Barta and Temple with polynomials for a quadratic-plus-quartic potential in a disc

(a) A particle in the unit disc, with ψ = 0 on the boundary, has H = −∇² + V with V = 4r² + 8r⁴ (ħ²/2m = 1). E₀ is its lowest energy with angular momentum ℓ = 1. Enclose E₀.
(b) As in (a), with V = 30r² + 8r⁴.

Bounds are rounded outwards (lower ones down, upper ones up), the second level without V is rounded down, and energy variances are rounded up. Gaps and percentages come from the rounded numbers as printed.

(a) Writing ψ = re^(iθ)f(r) makes f a radial function in 4 dimensions, with ∇²f = f″ + 3f′/r and weight r³.

If f > 0 inside, Barta's inequality gives E₀ ≥ inf U, where U = Hf/f.

For f = (1 − r²)(1 − r²/2) = 1 − 3r²/2 + r⁴/2, Hf = 12 − 8r² + 2r⁴ − 10r⁶ + 4r⁸, and
  (2 − r²)(U − 12) = 20r² + 12r⁴ − 8r⁶ = r⁴(12 − 8r²) + 20r² ≥ 0
so E₀ ≥ 12.

For f = (1 − r²)(1 − 27r²/25 + 11r⁴/25) = 1 − 52r²/25 + 38r⁴/25 − 11r⁶/25, Hf = 416/25 − 812r²/25 + 104r⁴/5 − 264r⁶/25 + 52r⁸/5 − 88r¹⁰/25, and
  (1 − r)(1 + r)(25 − 27r² + 11r⁴)(U − 133/8) = 3/8 + 105r²/2 − 447r⁴/4 − 649r⁶/8 + 260r⁸ − 88r¹⁰ = r²(r² − 5/8)²[r²(150 − 88r²) + 563/4] + (179/32)(r² − 1/4)² + 13/512 + 81r²/256 ≥ 0
so E₀ ≥ 133/8 = 16.625.

Without V the second level of this sector is j² > 49, with j the second zero of the Bessel function of order 1. As
  V = 4r² + 8r⁴ ≥ 0
H's second level is E₁ ≥ 49 = ρ. If E₁ ≥ ρ, then (H − E₀)(H − ρ) ≥ 0, so a state of mean energy η < ρ and variance σ² gives Temple's bounds η − σ²/(ρ − η) ≤ E₀ ≤ η.

For f = 1 − 2r² + 4r⁴/3 − r⁶/3, (H − 17)f = −1 + 6r² − 20r⁴/3 − 5r⁶ + 28r⁸/3 − 8r¹⁰/3. Averaging over the normalized measure, ⟨rⁿ⟩ = 4/(n + 4). Then
  ‖f‖² = ⟨1 − 4r² + 20r⁴/3 − 6r⁶ + 28r⁸/9 − 8r¹⁰/9 + r¹²/9⟩ = 1 − 8/3 + 10/3 − 12/5 + 28/27 − 16/63 + 1/36 = 293/3780
  (f, (H − 17)f) = ⟨−1 + 8r² − 20r⁴ + 50r⁶/3 + 76r⁸/9 − 232r¹⁰/9 + 175r¹²/9 − 20r¹⁴/3 + 8r¹⁶/9⟩ = −1 + 16/3 − 10 + 20/3 + 76/27 − 464/63 + 175/36 − 40/27 + 8/45 = 1/140
  ‖(H − 17)f‖² = ⟨1 − 12r² + 148r⁴/3 − 70r⁶ − 308r⁸/9 + 184r¹⁰ − 1183r¹²/9 − 520r¹⁴/9 + 1024r¹⁶/9 − 448r¹⁸/9 + 64r²⁰/9⟩ = 1 − 8 + 74/3 − 28 − 308/27 + 368/7 − 1183/36 − 1040/81 + 1024/45 − 896/99 + 32/27 = 2533/124740
so η = 17 + (1/140)/(293/3780) = 5008/293 and σ² = (2533/124740)/(293/3780) − (27/293)² < 0.254. Thus E₀ ≥ 5008/293 − 0.254/(49 − 5008/293) > 17.0841.

So 17.0841 ≤ E₀ ≤ 17.0922, a gap of 0.055% of the kinetic energy (14.8). Numerically (uncertified) E₀ ≈ 17.08741. On the same scale the lower bounds 12.0000, 16.6250 and 17.0841 miss it by 34%, 3.1% and 0.022%, and the upper by 0.032%.

(b) For f = (1 − r²)(1 − 5r²/3 + r⁴) = 1 − 8r²/3 + 8r⁴/3 − r⁶, Hf = 64/3 − 34r² − 24r⁴ + 176r⁶/3 − 26r⁸/3 − 8r¹⁰, and
  (1 − r)(1 + r)(3 − 5r² + 3r⁴)(U − 64/3) = 206r²/3 − 728r⁴/3 + 240r⁶ − 26r⁸ − 24r¹⁰ = r²(r² − 2/3)²[(1 − r²)(82 + 24r²) + 82/3] + 64r²(r² − 5/9)² + 26r²/81 ≥ 0
so E₀ ≥ 64/3 > 21.333.

As
  V = 30r² + 8r⁴ ≥ 0
H's second level is E₁ ≥ 49 = ρ.

For f = 1 − 5r²/2 + 9r⁴/4 − 3r⁶/4, (H − 25)f = −5 + 77r²/2 − 349r⁴/4 + 265r⁶/4 − 9r⁸/2 − 6r¹⁰. Averaging over the normalized measure, ⟨rⁿ⟩ = 4/(n + 4). Then
  ‖f‖² = ⟨1 − 5r² + 43r⁴/4 − 51r⁶/4 + 141r⁸/16 − 27r¹⁰/8 + 9r¹²/16⟩ = 1 − 10/3 + 43/8 − 51/10 + 47/16 − 27/28 + 9/64 = 373/6720
  (f, (H − 25)f) = ⟨−5 + 51r² − 779r⁴/4 + 1499r⁶/4 − 6325r⁸/16 + 879r¹⁰/4 − 717r¹²/16 − 81r¹⁴/8 + 9r¹⁶/2⟩ = −5 + 34 − 779/8 + 1499/10 − 6325/48 + 879/14 − 717/64 − 9/4 + 9/10 = −89/6720
  ‖(H − 25)f‖² = ⟨25 − 385r² + 9419r⁴/4 − 29523r⁶/4 + 204141r⁸/16 − 94777r¹⁰/8 + 75397r¹²/16 + 1803r¹⁴/4 − 3099r¹⁶/4 + 54r¹⁸ + 36r²⁰⟩ = 25 − 770/3 + 9419/8 − 29523/10 + 68047/16 − 94777/28 + 75397/64 + 601/6 − 3099/20 + 108/11 + 6 = 2789/4928
so η = 25 + (−89/6720)/(373/6720) = 9236/373 and σ² = (2789/4928)/(373/6720) − (89/373)² < 10.2. Thus E₀ ≥ 9236/373 − 10.2/(49 − 9236/373) > 24.340.

So 24.340 ≤ E₀ ≤ 24.762, a gap of 2.7% of the kinetic energy (15.7). Numerically (uncertified) E₀ ≈ 24.6912. On the same scale the lower bounds 21.333 and 24.340 miss it by 21% and 2.2%, and the upper by 0.45%.